OHe⁹⁺ at a bond length of 0.8: bounding the electron's mean position along the axis from both sides by a moment bootstrap

An electron moves around two fixed nuclei on the z axis: A, of charge 8, at z = −0.4, and B, of charge 2, at z = 0.4. Its distances are a from A and b from B. E is the ground-state energy. In atomic units, without the constant Coulomb energy between A and B,
  H = −∇²/2 + V, with V = −8/a − 2/b.
Take it as known from a trial state that E ≤ −34.506. The trial state's other means are not bounds, however. The task is to bound the electron's mean position along the axis in the exact state, without a basis set.

Use the prolate spheroidal coordinates λ = 5(a + b)/4 and μ = 5(a − b)/4, and let p = λ² − μ², so that λ ≥ 1, −1 ≤ μ ≤ 1 and V = 15μ/p − 25λ/p. The lowest state is unique and has no nodes, so it is a function of λ and μ. With Δ = ∇²,
  |∇λ|² = 25(λ² − 1)/(4p), |∇μ|² = 25(1 − μ²)/(4p), ∇λ·∇μ = 0, Δλ = 25λ/(2p), Δμ = −25μ/(2p).
The quantity to bound is the mean of O = 2λμ/5. In the trial state, which comes from a large variational calculation, this mean is about −0.396 (computed).

Let ψ be the lowest state, ⟨X⟩ the mean of X with weight |ψ|², and g = ∇ ln ψ. For any function f, ⟨f(H − E)⟩ = 0, which after integrating by parts reads
  ⟨f|g|²/2 + f(V − E) − Δf/4⟩ = 0.
For any vector field Y, integrating by parts gives
  ⟨Y·g + div Y/2⟩ = 0,
where div(h∇v) = ∇h·∇v + hΔv. Here Y and ∇f must stay bounded near the charges, have no jumps, and grow at most like a power, so that no boundary term is left. The bootstrap keeps a few of these identities, forgets that they come from a wave function, and allows any probability distribution of the configuration and of g that satisfies them. The bound is the most extreme mean of any allowed distribution. An identity that this distribution already satisfies can't improve it alone. One that it violates may not either, if other distributions tie with it. To prove a bound, add the identities with multipliers, so that f and Y become sums. Completing the square in g gives
  ⟨f(V − E) − Δf/4 + div Y/2 − |Y|²/(2f)⟩ ≤ 0, provided that f ≥ 0.
As f ≥ 0, this stays true with E raised to −34.506. Call the function in these brackets U. Then if O + U ≥ C everywhere, ⟨O⟩ ≥ C, and if O − U ≤ C everywhere, ⟨O⟩ ≤ C. “Proved” means that this was verified rigorously for all configurations by Bernstein subdivision. Proved bounds are rounded outwards. Limits are for ε → 0⁺, and a vanishing probability can still add to a mean that is large there. The distributions are rounded, so they meet even the kept identities only to within about 3% of their terms.

Each round scans a list of 27 simple identities for single additions, taking each f with its matching Y. It also looks for groups, by adding all the identities up to some degree and, if they gain, dropping the least useful in turn. It sets aside additions that gain too little, are numerically doubtful, or would bring more than 6 new identities or 14 in all. Of the rest it keeps the one with the largest estimate of ln(old gap/new gap)/(n + 1), even if another has a better bound. Here n is the number of identities added, and the gap is to the trial state's mean of O. Any other additions shown are picked afterwards, and only if their bounds are worse and don't nearly tie. The tests on the distributions also come afterwards, and play no part in the choice.

First the lower bound. Start with (1) and (2):
  (1) f = 1: ⟨|g|²⟩/2 + 15⟨μ/p⟩ − 25⟨λ/p⟩ − E = 0.
  (2) Y = ∇λ: ⟨∇λ·g⟩ + 25⟨λ/p⟩/4 = 0.
No bound is found with these alone, so the search first adds (3):
  (3) f = λ: ⟨λ|g|²⟩/2 − 25⟨λ/p⟩/8 − 25⟨λ²/p⟩ + 15⟨λμ/p⟩ − E⟨λ⟩ = 0.
With f = 0.0116λ − 0.011 and Y = 0.012∇λ, ⟨O⟩ ≥ −0.85 is proved.

Round 1. Some of the candidate identities:
  (4) Y = λμ∇μ: ⟨λμ∇μ·g⟩ + 25⟨λ/p⟩/8 − 75⟨λμ²/p⟩/8 = 0.
  (5) Y = ∇μ: ⟨∇μ·g⟩ − 25⟨μ/p⟩/4 = 0.
  (6) Y = λ∇λ: ⟨λ∇λ·g⟩ + 75⟨λ²/p⟩/8 − 25⟨1/p⟩/8 = 0.
Adding identities to those kept so far would give (computed):
  (4): ⟨O⟩ ≥ −0.51
  (5): ⟨O⟩ ≥ −0.65
  (6): ⟨O⟩ ≥ −0.83
Keep (4). With f = 0.012λ − 0.008 and Y = 0.02∇λ − 0.024λμ∇μ, ⟨O⟩ ≥ −0.518 is proved.

Round 2. Some of the candidate identities:
  (7) Y = λμ²∇λ: ⟨λμ²∇λ·g⟩ + 75⟨λ²μ²/p⟩/8 − 25⟨μ²/p⟩/8 = 0.
  (8) f = μ²: ⟨μ²|g|²⟩/2 − 25⟨1/p⟩/8 + 75⟨μ²/p⟩/8 − 25⟨λμ²/p⟩ + 15⟨μ³/p⟩ − E⟨μ²⟩ = 0.
  (9) Y = μ²∇λ: ⟨μ²∇λ·g⟩ + 25⟨λμ²/p⟩/4 = 0.
  (10) f = λμ²: ⟨λμ²|g|²⟩/2 − 25⟨λ/p⟩/8 + 25⟨λμ²/p⟩/4 − 25⟨λ²μ²/p⟩ + 15⟨λμ³/p⟩ − E⟨λμ²⟩ = 0.
  (11) Y = μ∇λ: ⟨μ∇λ·g⟩ + 25⟨λμ/p⟩/4 = 0.
Adding identities to those kept so far would give (computed):
  (8) and (9): ⟨O⟩ ≥ −0.455
  (7) and (10): ⟨O⟩ ≥ −0.425
  (5): ⟨O⟩ ≥ −0.496
  (11): no gain (meaning under about 1% of what is left to gain)
  (9): no gain
Keep (7) and (10). Leaving one of them out would give, for example (computed):
  (7) alone: ⟨O⟩ ≥ −0.509
  (10) alone: ⟨O⟩ ≥ −0.455
With f = −0.00304 + 0.0052λ + 0.0114λμ² and Y = (0.015 + 0.03λμ²)∇λ − 0.039λμ∇μ, ⟨O⟩ ≥ −0.426 is proved.
The allowed distribution with the smallest ⟨O⟩ is about this one (computed), which no wave function has:
  probability 0.727 at λ = 1.168, μ = −0.72 (0.18 from A), with g = −3.34∇λ − 3.3∇μ
  probability 0.26 at λ = 1.16, μ = −1 (on the axis, 0.064 from A), with g = −3.07∇λ − 2.79∇μ
  probability 0.013 at λ = 11, μ = −1 (on the axis, 4.0 from A), with g = −1.92∇λ − 2.39∇μ

Round 3. Some of the candidate identities, tested on this distribution with E = −34.506:
  (5) as above.
    Here the left side is −8.54 + 8.57 ≈ 0.03.
  (12) f = μ: ⟨μ|g|²⟩/2 + 25⟨μ/p⟩/8 − 25⟨λμ/p⟩ + 15⟨μ²/p⟩ − E⟨μ⟩ = 0.
    Here the left side is −25.8 − 4.3 + 39.9 + 18.0 − 27.5 ≈ 0.3.
  (11) as above.
    Here the left side is 9.85 − 9.98 ≈ −0.13.
  (13) Y = λ∇μ: ⟨λ∇μ·g⟩ − 25⟨λμ/p⟩/4 = 0.
    Here the left side is −9.97 + 9.98 ≈ 0.01.
  (14) Y = μ³∇μ: ⟨μ³∇μ·g⟩ + 75⟨μ²/p⟩/8 − 125⟨μ⁴/p⟩/8 = 0.
    Here the left side is 3.2 + 11.2 − 15.4 ≈ −1.0.
Adding identities to those kept so far would give (computed):
  (5): no gain
  (11) and (12): ⟨O⟩ ≥ −0.4237
  (13): no gain
  (14): ⟨O⟩ ≥ −0.4145
Keep (14). With f = −0.00323 + 0.0033λ + 0.0194λμ² and Y = (0.0124 + 0.052λμ²)∇λ + (−0.033λμ − 0.02μ³)∇μ, ⟨O⟩ ≥ −0.4152 is proved.
The allowed distribution with the smallest ⟨O⟩ is about this one (computed), which no wave function has:
  probability 0.64 at λ = 1.157, μ = −0.72 (0.17 from A), with g = −3.57∇λ − 2.86∇μ
  probability 0.25 at λ = 1.207, μ = −1 (on the axis, 0.083 from A), with g = −3.11∇λ − 2.48∇μ
  probability 0.11 at λ = 1.065, μ = −0.84 (0.090 from A), with g = −3.46∇λ − 2.78∇μ
  probability 0.12ε at λ = 1/ε + 1, μ = −0.8 (far away, on the side of A), with g = −2.12∇λ − 1.68∇μ

Round 4. Some of the candidate identities, tested on this distribution with E = −34.506:
  (6) as above.
    Here the left side is −15.1 + 20.0 − 5.0 ≈ −0.1.
  (13) as above.
    Here the left side is −9.17 + 9.63 ≈ 0.46.
  (12) as above.
    Here the left side is −24.7 − 4.1 + 38.5 + 17.0 − 27.7 ≈ −1.0.
  (11) as above.
    Here the left side is 9.73 − 9.63 ≈ 0.10.
  (5) as above.
    Here the left side is −8.03 + 8.28 ≈ 0.25.
  (15) Y = μ∇μ: ⟨μ∇μ·g⟩ + 25⟨1/p⟩/8 − 75⟨μ²/p⟩/8 = 0.
    Here the left side is 5.9 + 5.0 − 10.6 ≈ 0.3.
Adding identities to those kept so far would give (computed):
  (6) and (13): ⟨O⟩ ≥ −0.4062
  (11) and (12): ⟨O⟩ ≥ −0.4142
  (5): ⟨O⟩ ≥ −0.4119
  (6): no gain
  (15): ⟨O⟩ ≥ −0.4140
  (11): no gain
  (13): ⟨O⟩ ≥ −0.4109
Keep (6) and (13). With f = −0.00275 + 0.01906λ + 0.0104λμ² and Y = (0.0159 + 0.054λ + 0.022λμ²)∇λ + (0.064λ − 0.007λμ − 0.013μ³)∇μ, ⟨O⟩ ≥ −0.4065 is proved.

Now the upper bound. Start with (1) and (2).
No bound is found with these alone, so the search first adds (3).
With f = 0.012λ − 0.01 and Y = 0.02∇λ, ⟨O⟩ ≤ 0.53 is proved.

Round 1. Some of the candidate identities:
  (16) Y = λμ∇λ: ⟨λμ∇λ·g⟩ + 75⟨λ²μ/p⟩/8 − 25⟨μ/p⟩/8 = 0.
Adding identities to those kept so far would give (computed):
  (11) and (12): ⟨O⟩ ≤ 0.22
  (15): ⟨O⟩ ≤ −0.11
  (6): ⟨O⟩ ≤ 0.48
  (5): ⟨O⟩ ≤ 0.50
  (16): ⟨O⟩ ≤ 0.43
Keep (15). With f = 0.0084 + 0.02λ and Y = 0.11∇λ − 0.1μ∇μ, ⟨O⟩ ≤ −0.1 is proved.
The allowed distribution with the largest ⟨O⟩ is about this one (computed), which no wave function has:
  probability 0.69 at λ = 1.107, μ = −0.87 (0.095 from A), with g = −3.6∇λ − 2.85∇μ
  probability 0.31 at λ = 1.56, μ = 0.8 (0.30 from B), with g = −2.78∇λ + 2.02∇μ

Round 2. Some of the candidate identities, tested on this distribution with E = −34.506:
  (5) as above.
    Here the left side is −5.59 + 7.14 ≈ 1.55.
  (17) f = λμ: ⟨λμ|g|²⟩/2 + 15⟨λμ²/p⟩ − 25⟨λ²μ/p⟩ − E⟨λμ⟩ = 0.
    Here the left side is −13.2 + 21.1 + 30.8 − 9.6 ≈ 29.1.
  (16) as above.
    Here the left side is 1.8 − 11.6 + 3.6 ≈ −6.2.
  (18) Y = λ²∇μ: ⟨λ²∇μ·g⟩ − 25⟨λ²μ/p⟩/4 = 0.
    Here the left side is −5.90 + 7.71 ≈ 1.81.
Adding identities to those kept so far would give (computed):
  (5): ⟨O⟩ ≤ −0.123
  (16) and (17): ⟨O⟩ ≤ −0.285
  (18): ⟨O⟩ ≤ −0.115
  (16): ⟨O⟩ ≤ −0.201
Keep (16) and (17). With f = 0.0127 + 0.0083λ + 0.008λμ and Y = (0.05 − 0.006λμ)∇λ − 0.04μ∇μ, ⟨O⟩ ≤ −0.281 is proved.
The allowed distribution with the largest ⟨O⟩ is about this one (computed), which no wave function has:
  probability 0.86 at λ = 1.139, μ = −0.85 (0.12 from A), with g = −3.87∇λ − 2.36∇μ
  probability 0.14 at λ = 1.275, μ = 0.66 (0.25 from B), with g = −1.5∇λ + 0.88∇μ
  probability 0.0041ε at λ = 1/ε + 1, μ = −1 (far away, on the axis, on the side of A), with g = −20∇λ

Round 3. Some of the candidate identities, tested on this distribution with E = −34.506:
  (11) as above.
    Here the left side is 8.69 − 8.43 ≈ 0.26.
  (6) as above.
    Here the left side is −13.6 + 20.0 − 5.0 ≈ 1.4.
  (10) as above.
    Here the left side is 28.6 − 5.8 + 8.1 − 37.1 − 15.1 + 27.2 ≈ 5.9.
  (7) as above.
    Here the left side is −9.7 + 13.9 − 3.5 ≈ 0.7.
  (5) as above.
    Here the left side is −5.76 + 7.46 ≈ 1.70.
  (12) as above.
    Here the left side is −23.4 − 3.7 + 33.7 + 17.0 − 22.0 ≈ 1.6.
Adding identities to those kept so far would give (computed):
  (11): ⟨O⟩ ≤ −0.289
  (6): ⟨O⟩ ≤ −0.297
  (7) and (10): ⟨O⟩ ≤ −0.325
  (5): ⟨O⟩ ≤ −0.305
  (11) and (12): ⟨O⟩ ≤ −0.289
Keep (7) and (10). Leaving one of them out would give, for example (computed):
  (7) alone: ⟨O⟩ ≤ −0.286
  (10) alone: ⟨O⟩ ≤ −0.322
With f = 0.0193 + 0.0044λ + 0.009λμ + 0.01λμ² and Y = (0.061 − 0.02λμ + 0.01λμ²)∇λ − 0.066μ∇μ, ⟨O⟩ ≤ −0.322 is proved.
The allowed distribution with the largest ⟨O⟩ is about this one (computed), which no wave function has:
  probability 0.76 at λ = 1.142, μ = −0.75 (0.16 from A), with g = −3.67∇λ − 2.15∇μ
  probability 0.13 at λ = 1.156, μ = −1 (on the axis, 0.062 from A), with g = −3.75∇λ − 2.58∇μ
  probability 0.11 at λ = 1.21, μ = 0.1 (0.44 from B), with g = −2.27∇λ + 0.26∇μ
  probability 0.028ε at λ = 1/ε + 1, μ = −0.8 (far away, on the side of A), with g = −6.22∇λ

Round 4. Some of the candidate identities, tested on this distribution with E = −34.506:
  (18) as above.
    Here the left side is −7.68 + 9.42 ≈ 1.74.
  (11) as above.
    Here the left side is 8.36 − 8.22 ≈ 0.14.
  (5) as above.
    Here the left side is −5.90 + 7.17 ≈ 1.27.
Adding identities to those kept so far would give (computed):
  (18): ⟨O⟩ ≤ −0.344
  (11): no gain
  (5): ⟨O⟩ ≤ −0.360
Keep (5). With f = 0.0472 + 0.0023λ + 0.0044λμ + 0.007λμ² and Y = (0.149 − 0.016λμ + 0.013λμ²)∇λ + (0.1 − 0.055μ)∇μ, ⟨O⟩ ≤ −0.358 is proved.

Together, −0.4065 ≤ ⟨O⟩ ≤ −0.358.